A particle in a floor plan of twelve rectangles

· A B · · ·
C D E F · ·
G H I J K L

The columns are 1, 3, 3, 4, 1 and 1 wide, and the rows, from the top, 2, 4 and 2 high. Bound the lowest eigenvalue λ of the continuum −∇² in the lettered region, with ψ = 0 on its walls. How much does λ rise when one rectangle is removed?

Bounds, including those on each rise, are rounded outwards (lower ones down, upper ones up). Gaps and rises come from the printed bounds.

Enlarging the region lowers λ, so the enclosing 13×8 box gives λ ≥ π²(1/169 + 1/64) ≥ 0.2126. Rounding it into a disc of the same area 82 also lowers it (Faber–Krahn), so λ ≥ 2.4048²π/82 ≥ 0.2215. Along a wall-to-wall chord of length ℓ, the kinetic energy is at least π²/ℓ² per unit probability. Summed over the axis-parallel chords through a point, 1/ℓ² is 1/169 + 1/64 = 233/10816 in H and I; 1/121 + 1/64 = 185/7744 in D and E; 1/169 + 1/36 = 205/6084 in G and J; 1/121 + 1/36 = 157/4356 in C and F; 1/64 + 1/36 = 25/576 in A and B; 1/169 + 1/4 = 173/676 in K and L. So λ ≥ 233π²/10816 ≥ 0.2126.

The inscribed 11×6 rectangle CDEFGHIJ gives λ ≤ 157π²/4356 ≤ 0.3558. A better trial state mixes the normalized ground states of two rectangles, each extended by zero: u₁ on CDEFGHIJ (11×6, level 0.3558) and u₂ on ABDEHI (6×8, level 0.4284). Where they overlap, (∫uᵢuⱼ, ∫∇uᵢ·∇uⱼ) is (0.710, 0.168) for u₁u₂. These are rounded to the safe side, and ψ = 5u₁ + 3u₂ has ∫ψ² ≥ 55.3 and ∫|∇ψ|² ≤ 17.7906, so λ ≤ 0.3218.

Hersch's method gives each shared edge its own number p, and adds p∫ψ² over that edge to the energy on one side and −p∫ψ² on the other, which changes nothing in total. Each rectangle then separates into intervals with these Robin coefficients at their ends (∞ at walls), and λ is at least the lowest rectangle's level. The table gives each interval's two coefficients and its ground state, with rounded constants and coordinates measured within the rectangle, and adds up the exact levels, each rounded down.

rectangle | x ends: ground state | y ends: ground state | level ≥
A | (∞, −0.1): sin(0.451x) | (−0.45, ∞): sin(0.271(2−y)) | 0.203 + 0.073 = 0.276
B | (0.1, ∞): sin(0.580(3−x)) | (−0.54, ∞): sinh(0.247(2−y)) | 0.336 − 0.061 = 0.275
C | (∞, −1.02): sinh(0.245x) | (0.53, ∞): sin(0.578(4−y)) | −0.061 + 0.334 = 0.273
D | (1.02, −0.09): sin(0.331x + 0.31) | (0.38, 0.45): cos(0.401y − 0.76) | 0.109 + 0.160 = 0.269
E | (0.09, 0.27): cos(0.323x − 0.27) | (0.36, 0.54): cos(0.410y − 0.72) | 0.104 + 0.168 = 0.272
F | (−0.27, ∞): sinh(0.123(4−x)) | (0.34, ∞): sin(0.534(4−y)) | −0.016 + 0.285 = 0.269
G | (∞, −0.89): sin(0.568x) | (∞, −0.53): sinh(0.213y) | 0.322 − 0.046 = 0.276
H | (0.89, −0.09): sin(0.317x + 0.34) | (∞, −0.38): sin(0.414y) | 0.100 + 0.171 = 0.271
I | (0.09, 0.14): cos(0.268x − 0.32) | (∞, −0.36): sin(0.446y) | 0.071 + 0.198 = 0.269
J | (−0.14, 1.49): sin(0.211(4−x) + 0.14) | (∞, −0.34): sin(0.475y) | 0.044 + 0.225 = 0.269
K | (−1.49, 1.64): sinh(1.48(1−x) + 1.5) | (∞, ∞): sin(πy/2) | −2.198 + 2.467 = 0.269
L | (−1.64, ∞): sinh(1.48(1−x)) | (∞, ∞): sin(πy/2) | −2.184 + 2.467 = 0.283

Hence λ ≥ 0.269, set by D, F, I, J and K. Subdividing tightens this. Each row below uses the optimal p on its grid for the lower bound, and Rayleigh–Ritz with piecewise biquadratic functions for the upper one. Graded parts grow as 1:3:5:… from both ends.

parts per side | numbers p | functions | lower | upper | gap/upper | time
1 | 15 | 31 | 0.271 | 0.287 | 5.6% | 7 ms
2 equal | 78 | 157 | 0.2765 | 0.2847 | 2.9% | 20 ms
4 equal | 348 | 697 | 0.2799 | 0.2839 | 1.4% | 40 ms
8 equal | 1464 | 2929 | 0.2817 | 0.2836 | 0.67% | 0.1 s
8 graded | 1464 | 2929 | 0.28251 | 0.28340 | 0.31% | 0.1 s
16 graded | 6000 | 12001 | 0.28311 | 0.28337 | 0.092% | 0.6 s

The certificate's 0.269 closes 77% of the gap between Faber–Krahn's 0.2215 and the upper bound 0.28337.

Removing a rectangle can only raise λ. The same method encloses the new level, here for seven of the rectangles, favouring the well-occupied ones, beside the (uncertified) probability that each held before. Rises are measured from [0.28311, 0.28337].

removed | probability | lower | upper | rise
A | 2.1% | 0.3289 | 0.3295 | 16% to 17%
B | 2.6% | 0.3424 | 0.3428 | 20% to 22%
D | 27% | 0.4512 | 0.4519 | 59% to 60%
E | 44% | 0.8060 | 0.8074 | 184% to 186%
F | 12% | 0.3676 | 0.3679 | 29% to 30%
G | <0.1% | 0.2892 | 0.2899 | 2.0% to 2.4%
I | 6.4% | 0.4072 | 0.4087 | 43% to 45%